Certifying the spin gap of a C₈H₈ hydrocarbon with one pentagon in the Hubbard model

The molecule is C₈H₈, with the SMILES C=CC1=CC(=C)C=C1. Its eight carbons, numbered in that order, have one π orbital each, and the eight bonds are 1–2–3–4–5–6, 7–8, 3–8 and 5–7. The Hamiltonian is H = −t Σ hᵢⱼ + U Σ nᵢ↑nᵢ↓, where hᵢⱼ = Σσ (c†ᵢσ cⱼσ + h.c.) hops along a bond. Here t = 1 and U = 3, so energies are in units of t.

For eight π electrons in this finite lattice model, E(S) is the lowest energy with total spin S. Which spin lies lowest, and by how much?

Bounds are rounded outwards (lower ones down, upper ones up). Gaps and percentages come from the rounded numbers.

The Hückel levels are −2.2245, −1.4232, −0.8060, −0.5013, 0.2353, 0.9230, 1.8266 and 1.9701, so eight free electrons close a shell below a gap of 0.7366. Atom by atom, the frontier orbitals are (0.49, 0.25, −0.37, −0.56, 0.09, 0.17, 0.43, 0.13) at −0.5013 and (0.27, −0.06, −0.26, 0.37, 0.17, −0.73, 0.32, −0.25) at 0.2353. The odd ring on atoms 3, 4, 5, 7 and 8 puts the graph outside Lieb's theorem. The table has the first four of the five possible spins.

S | multiplets | free electrons | E(S) ≤ (numerical eigenvector)
0 | 1,764 | −9.91 | −5.356
1 | 2,352 | −9.17 | −5.003
2 | 720 | −7.44 | −4.118
3 | 63 | −4.19 | −2.248

The trial states suggest Δ = E(1) − E(0) ≈ 0.353, but a positive lower bound on Δ needs a lower bound on E(1) above −5.356. We minimize ⟨H⟩ over moments for which ⟨A†B⟩ is a positive semidefinite matrix, and verify the dual solution in interval arithmetic. The sector enters as ⟨A†Z⟩ = 0 for Z = Σnᵢ − 8 and the total Sᶻ − S and S⁺, which annihilate a multiplet's top state. Rung 0 draws A and B from 1, cᵢσ, nᵢ, nᵢ↑nᵢ↓, cᵢ↑cᵢ↓ and the spins Sᵢ, and each later rung adds a family, all together with adjoints, spin-rotated images and i ↔ j.

rung | added | moments | seconds | E(0) ≥ | E(1) ≥ | Δ ≥ | Δ ≤
0 | – | 212 and 388 | 0.3 | −9.774 | −9.101 | −3.745 | 4.771
1 | nᵢ↓cᵢ↑ on the 8 atoms | 296 and 556 | 0.4 | −6.004 | −5.579 | −0.223 | 1.001
2 | Sᶻᵢcⱼ↑ + S⁻ᵢcⱼ↓ on the 8 bonds | 590 and 1174 | 1.9 | −5.583 | −5.248 | 0.108 | 0.580
3 | Sᶻᵢcₖ↑ + S⁻ᵢcₖ↓ on the 10 pairs i, k two bonds apart | 1168 and 2510 | 13 | −5.469 | −5.171 | 0.185 | 0.466
4 | c†ⱼ↓cᵢ↑cᵢ↓ on the 8 bonds | 1764 and 3767 | 28 | −5.464 | −5.157 | 0.199 | 0.461
5 | c†ᵢσ cⱼσ′ and cᵢσ cⱼσ′ on the 8 bonds | 1982 and 4380 | 45 | −5.456 | −5.140 | 0.216 | 0.453

Rung 2 is the first to prove Δ > 0, and the last bracket is 67% as wide as the expected gap. For the other spins, rung 1 without the condition on S⁺ gives E(S) ≥ −4.500 for all S ≥ 2. So the ground state is a singlet, and these bounds put every other spin at least 0.216 higher. Here the sectors are small enough for verified Cholesky factorizations of H − E. With the numerical eigenvectors they give −5.3563 ≤ E(0) ≤ −5.3562 and −5.0036 ≤ E(1) ≤ −5.0035, so 0.3526 ≤ Δ ≤ 0.3528. The differences of each rung's two lower bounds, 0.425, 0.335, 0.298, 0.307 and 0.316 from rung 1 on, are only estimates. At rung 2, a rotation-invariant mixture with only ⟨S²⟩ ≥ 2 has 590 moments and gives E(1) ≥ −5.612, a loss of 0.364. Keeping Sᶻ = 1 but dropping the condition on S⁺ gives −5.257, a loss of 0.009.

Some uncertified moments at rung 5, beside the trial states', are:

moment | S = 0, optimum | S = 0, trial | S = 1, optimum | S = 1, trial
⟨Sᶻ₁⟩ | 0.000 | 0.000 | 0.173 | 0.168
⟨Sᶻ₂⟩ | 0.000 | 0.000 | −0.003 | −0.034
⟨Sᶻ₃⟩ | 0.000 | 0.000 | 0.082 | 0.108
⟨Sᶻ₄⟩ | 0.000 | 0.000 | 0.266 | 0.312
⟨Sᶻ₅⟩ | 0.000 | 0.000 | −0.061 | −0.113
⟨Sᶻ₆⟩ | 0.000 | 0.000 | 0.319 | 0.346
⟨Sᶻ₇⟩ | 0.000 | 0.000 | 0.199 | 0.254
⟨Sᶻ₈⟩ | 0.000 | 0.000 | 0.025 | −0.041
⟨h₁₂⟩ | 1.424 | 1.464 | 1.247 | 1.310
⟨h₂₃⟩ | 0.822 | 0.767 | 0.963 | 0.932
⟨h₃₄⟩ | 1.229 | 1.309 | 0.701 | 0.538
⟨h₃₈⟩ | 0.743 | 0.671 | 1.055 | 1.162
⟨h₄₅⟩ | 0.787 | 0.717 | 0.995 | 1.049
⟨h₅₆⟩ | 1.335 | 1.408 | 1.024 | 1.059
⟨h₅₇⟩ | 0.715 | 0.660 | 0.870 | 0.818
⟨h₇₈⟩ | 1.379 | 1.444 | 1.023 | 0.996
electrons per orbital at −0.8060 | 1.752 | 1.761 | 1.666 | 1.727
electrons per orbital at −0.5013 | 1.663 | 1.729 | 1.157 | 1.062
electrons per orbital at 0.2353 | 0.409 | 0.342 | 0.911 | 0.980
electrons per orbital at 0.9230 | 0.196 | 0.199 | 0.274 | 0.246

For other values of U the first rungs give these lower bounds on Δ.

U | E(0) ≤ | E(1) ≤ | difference | rung 1 | rung 2 | rung 3
1 | −8.047 | −7.485 | 0.562 | 0.419 | 0.497 | 0.521
2 | −6.536 | −6.095 | 0.441 | 0.055 | 0.274 | 0.327
4 | −4.459 | −4.170 | 0.289 | −0.395 | 0.004 | 0.098
8 | −2.544 | −2.383 | 0.161 | −0.508 | −0.089 | 0.013
16 | −1.324 | −1.241 | 0.083 | −0.344 | −0.056 | 0.010